A Schur complement for the spin-1/2 XXZ model on a graph of seven sites and 15 bonds

The bonds ⟨ij⟩ are 1–2, 1–3, 1–4, 2–3, 2–4, 2–5, 2–6, 2–7, 3–4, 3–5, 3–6, 3–7, 4–5, 4–6, 4–7. H = Σ J [Δ SᵢᶻSⱼᶻ − SᵢˣSⱼˣ − SᵢʸSⱼʸ], in the sector whose total Sᶻ is N below its maximum. Enclose the lowest eigenvalue E₀ for
  (a) N = 3; J = 4; Δ = 4
  (b) N = 3; J = 4; Δ = −2
  (c) N = 3; J = 4; Δ = 1/2
  (d) N = 3; J = 4 on 2–3, 2–4, 3–4 and 8 elsewhere; Δ = 4

Bounds, including intermediate ones, are rounded outwards (lower ones down, upper ones up). Percentages come from the rounded numbers as printed.

(a) No off-diagonal element is positive, so by Perron–Frobenius some ground state is nonnegative and has every symmetry. Up to the site permutations (1 5 6 7), (1 5), (2 3) and (2 4), the amplitudes (with their weights) are ψ₁ on ↓↓↓↑↑↑↑ (12), ψ₂ on ↓↓↑↑↓↑↑ (18), ψ₃ on ↓↑↑↑↓↓↑ (4), ψ₄ on ↑↓↓↓↑↑↑ (1). The weight w counts the configurations that share an amplitude. H is symmetric for the squared norm Σ wψ², and ⟨H⟩ = Σ wψ(Hψ)/Σ wψ². On the amplitudes, H acts as
  (Hψ)₁ = −16ψ₁ − 12ψ₂ − 2ψ₄
  (Hψ)₂ = −8ψ₁ − 8ψ₂ − 4ψ₃
  (Hψ)₃ = −18ψ₂ − 12ψ₃
  (Hψ)₄ = −24ψ₁ − 36ψ₄

Single out ψ₄, which has the lowest diagonal entry. Call its index a, and write Hₐₖ for the coefficient of ψₖ in (Hψ)ₐ. The block Q of the other amplitudes has no positive off-diagonal element. So for any positive vector u, it exceeds the diagonal matrix of the ratios dₖ = (Qu)ₖ/uₖ by a sum of squares. Eliminating those amplitudes then proves H ≥ E, if E is below every dₖ and Σₖ HₐₖHₖₐ/(dₖ − E) ≤ Hₐₐ − E. With u = (1, …, 1) the ratios are −28, −20, −30, and E = −40.02 passes:
  48/(−28 + 40.02) ≤ 3.9934 ≤ −36 + 40.02 = 4.02.

With u = (3, 1, 1) the ratios are −20, −36, −30, and E = −38.59 passes:
  48/(−20 + 38.59) ≤ 2.5821 ≤ −36 + 38.59 = 2.59.

For an upper bound, ψ = (3, 1, 1, 28) has Hψ = (−116, −36, −30, −1080) and ⟨H⟩ = (−4176 − 648 − 120 − 30240)/(108 + 18 + 4 + 784) ≤ −38.4945. Second-order perturbation theory, Hₐₐ − Σₖ HₐₖHₖₐ/(Hₖₖ − Hₐₐ), gives −36 − 12/5 = −38.4, provably too high.

Hence −38.59 ≤ E₀ ≤ −38.4945, a gap of 3.8% of the trial energy's depth below the best unsymmetrized configuration (at −36). Numerically (uncertified) E₀ ≈ −38.5177, so the lower bound has 76% of the slack.

(b) Now
  (Hψ)₁ = 2ψ₁ − 12ψ₂ − 2ψ₄
  (Hψ)₂ = −8ψ₁ − 2ψ₂ − 4ψ₃
  (Hψ)₃ = −18ψ₂ + 6ψ₃
  (Hψ)₄ = −24ψ₁ + 18ψ₄

Single out ψ₂. With u = (1, …, 1) the ratios are 0, 6, −6, and E = −13.1 passes:
  96/(0 + 13.1) + 72/(6 + 13.1) ≤ 11.0979 ≤ −2 + 13.1 = 11.1.

With u = (9, 10, 7) the ratios are 4/9, 6, −90/7, and E = −12.96 passes:
  96/(4/9 + 12.96) + 72/(6 + 12.96) ≤ 10.9593 ≤ −2 + 12.96 = 10.96.

For an upper bound, ψ = (7, 8, 8, 6) has Hψ = (−94, −104, −96, −60) and ⟨H⟩ = (−7896 − 14976 − 3072 − 360)/(588 + 1152 + 256 + 36) = −1644/127 ≤ −12.9448. Second-order perturbation theory gives −2 − 24 − 9 = −35, provably too low.

Hence −12.96 ≤ E₀ ≤ −12.9448, a gap of 0.10% of the trial energy's depth below the best unsymmetrized configuration (at 2). Numerically E₀ ≈ −12.9580, so the upper bound has 87% of the slack.

(c) Now
  (Hψ)₁ = −(11/2)ψ₁ − 12ψ₂ − 2ψ₄
  (Hψ)₂ = −8ψ₁ − (9/2)ψ₂ − 4ψ₃
  (Hψ)₃ = −18ψ₂ − (3/2)ψ₃
  (Hψ)₄ = −24ψ₁ − (9/2)ψ₄

Single out ψ₁. With u = (5, 6, 10) the ratios are −93/10, −33/2, −9/2, and E = −18.88 passes:
  96/(−93/10 + 18.88) + 48/(−9/2 + 18.88) ≤ 13.3589 ≤ −5.5 + 18.88 = 13.38.

With u = (17, 18, 36) the ratios are −297/34, −37/2, −9/2, and E = −18.62 passes:
  96/(−297/34 + 18.62) + 48/(−9/2 + 18.62) ≤ 13.1115 ≤ −5.5 + 18.62 = 13.12.

For an upper bound, ψ = (5, 4, 4, 8) has Hψ = (−183/2, −74, −78, −156) and ⟨H⟩ = (−5490 − 5328 − 1248 − 1248)/(300 + 288 + 64 + 64) = −6657/358 ≤ −18.5949. Second-order perturbation theory gives −11/2 − 96 − 48 = −149.5, provably too low.

Hence −18.62 ≤ E₀ ≤ −18.5949, a gap of 0.18% of the trial energy's depth below the best unsymmetrized configuration (at −9/2). Numerically E₀ ≈ −18.6047, so the lower bound has 61% of the slack.

(d) Now
  (Hψ)₁ = −24ψ₁ − 24ψ₂ − 4ψ₄
  (Hψ)₂ = −16ψ₁ − 8ψ₂ − 8ψ₃
  (Hψ)₃ = −36ψ₂ − 36ψ₃
  (Hψ)₄ = −48ψ₁ − 84ψ₄

Single out ψ₄. With u = (1, …, 1) the ratios are −48, −32, −72, and E = −88.81 passes:
  192/(−48 + 88.81) ≤ 4.7048 ≤ −84 + 88.81 = 4.81.

With u = (3, 1, 1) the ratios are −32, −64, −72, and E = −87.47 passes:
  192/(−32 + 87.47) ≤ 3.4614 ≤ −84 + 87.47 = 3.47.

For an upper bound, ψ = (1, 0, 0, 16) has Hψ = (−88, −16, 0, −1392) and ⟨H⟩ = (−1056 − 22272)/(12 + 256) = −5832/67 ≤ −87.0447. Second-order perturbation theory gives −84 − 16/5 = −87.2, within the bounds.

Hence −87.47 ≤ E₀ ≤ −87.0447, a gap of 14% of the trial energy's depth below the best unsymmetrized configuration (at −84). Numerically E₀ ≈ −87.3050, so the upper bound has 61% of the slack.